The spin of six strongly repelling electrons on a seven-site cluster with 10 bonds

The seven sites have one orbital each, and the 10 bonds are 1–2–…–7, 1–6, 2–5, 2–7 and 3–5. The Hamiltonian is H = −t Σ hᵢⱼ + U Σ nᵢ↑nᵢ↓, where hᵢⱼ = Σσ (c†ᵢσ cⱼσ + h.c.) hops along a bond. Here t = −1, so energies are in units of |t|.

This finite Hubbard model holds six electrons, and E(S) is its lowest energy with total spin S. Which spin does the ground state have at large U, and from which U on can that be proved?

Each U that suffices for the proof is rounded up, as are bounds marked ≤, and any U up to which a trial state wins is rounded down. Ratios and percentages come from the printed numbers.

The one-electron levels are −2.54939, −1.27210, −0.79206, 0, 0.18571, 1.37200 and 3.05584. The fully polarized state fills the lowest six, for an energy of −3.0558 at any U. There is one hole, and the product of the matrix elements −t is positive around every loop, so Nagaoka's theorem puts that state among the lowest at U = ∞. Let T be the hopping, P project on states with no doubly occupied site, and Q = 1 − P. At U = ∞ only PTP is left.

S | multiplets in P | in Q | lowest of T | lowest of PTP
0 | 35 | 455 | −9.2271 | −2.880619
1 | 63 | 525 | −8.4350 | −2.936357
2 | 35 | 105 | −6.9772 | −2.999176
3 | 7 | 0 | −3.0558 | −3.055840

The septet wins at U = ∞, and since that state feels no repulsion, its energy E* ≈ −3.055840 is an upper bound at every U. For another spin, let γ be the height of PTP above E*, and κ the depth of T below E*, so that Q(H − E*)Q ≥ U − κ. With B = QTP, the Schur complement shows that this spin lies above E* once U > κ + ‖B(PTP − E*)⁻¹B†‖, and more crudely once U > κ + ‖B‖²/γ. For S = 0 the crude value is about 6.1713 + 23.64/0.175221. Keeping all of QHQ gives the exact U at which the spin passes E*. Each value is rounded up and verified (0.3 s in all), and covers every larger U.

S | κ | γ | ‖B‖² | U that suffices: crude | with the resolvent | with all of QHQ
0 | 6.1713 | 0.175221 | 23.64 | 142 | 58.9 | 52
1 | 5.3792 | 0.119483 | 20.32 | 176 | 57.7 | 51.5
2 | 3.9214 | 0.056664 | 14.00 | 251 | 55.4 | 50.7

So the ground state is a septet for every U ≥ 52. The crude test asks for 4.8 times that, and the resolvent for 1.13 times. The limit is set by S = 0, although S = 2 comes closer at U = ∞. Trial states show where full polarization fails. Moving the top electron to the lowest orbital with its spin reversed gains 3.9214, and costs U times the double occupancy Σ⟨nᵢ↑⟩⟨nᵢ↓⟩ = 2×0.757×0.146 + 0.756×0.260 + 0.653×0.014 + 0.687×0.044 + 0.695×0.175 + 0.695×0.215 ≈ 0.728. A Gutzwiller factor g on the doubly occupied amplitudes trades one for the other.

g | ⟨T⟩ − E* ≤ | double occupancy ≤ | beats E* for U <
1 | −3.9213 | 0.72811 | 5.38
0.7 | −3.7429 | 0.56751 | 6.59
0.5 | −3.2348 | 0.40102 | 8.06
0.3 | −2.1111 | 0.19421 | 10.87
0.2 | −1.2711 | 0.09676 | 13.13
0.1 | −0.3046 | 0.02609 | 11.67
0.05 | 0.1888 | 0.00666 | never

The best state with one reversed spin beats E* up to U = 50.5, and one with S = 0 up to 51.9. The threshold for full polarization therefore lies between 51.9 and 52. The table's best Gutzwiller state gets to 25% of the latter. Uncertified values of E(S) − E*, for the spins that depend on U, are:

U | S = 0 | S = 1 | S = 2
2 | −3.724 | −3.578 | −2.634
5 | −1.840 | −2.037 | −1.425
10 | −0.827 | −0.990 | −0.643
20 | −0.303 | −0.341 | −0.220
50 | −0.007 | −0.004 | −0.001
100 | 0.086 | 0.060 | 0.029
200 | 0.131 | 0.090 | 0.043

Other electron numbers N < 7 go the same way. Near ties at U = ∞ are left undecided.

N | E* | other S | κ | γ | ‖B‖² | U with the resolvent | with all of QHQ
2 | −4.1446 (S = 0) | 1 | −0.3231 | 0.3231 | 0.00 | 0 | 0
3 | −5.0292 (S = 1/2) | 3/2 | −0.4157 | 0.4157 | 0.00 | 0 | 0
4 | −5.3454 (S = 1) | 0 | 2.2976 | 0.6246 | 19.44 | 16.1 | 10.9
4 | the same | 2 | −0.7319 | 0.7319 | 0.00 | 0 | 0
5 | −4.473 (S = 1/2 or 3/2, within 0.01) | – | – | – | – | – | –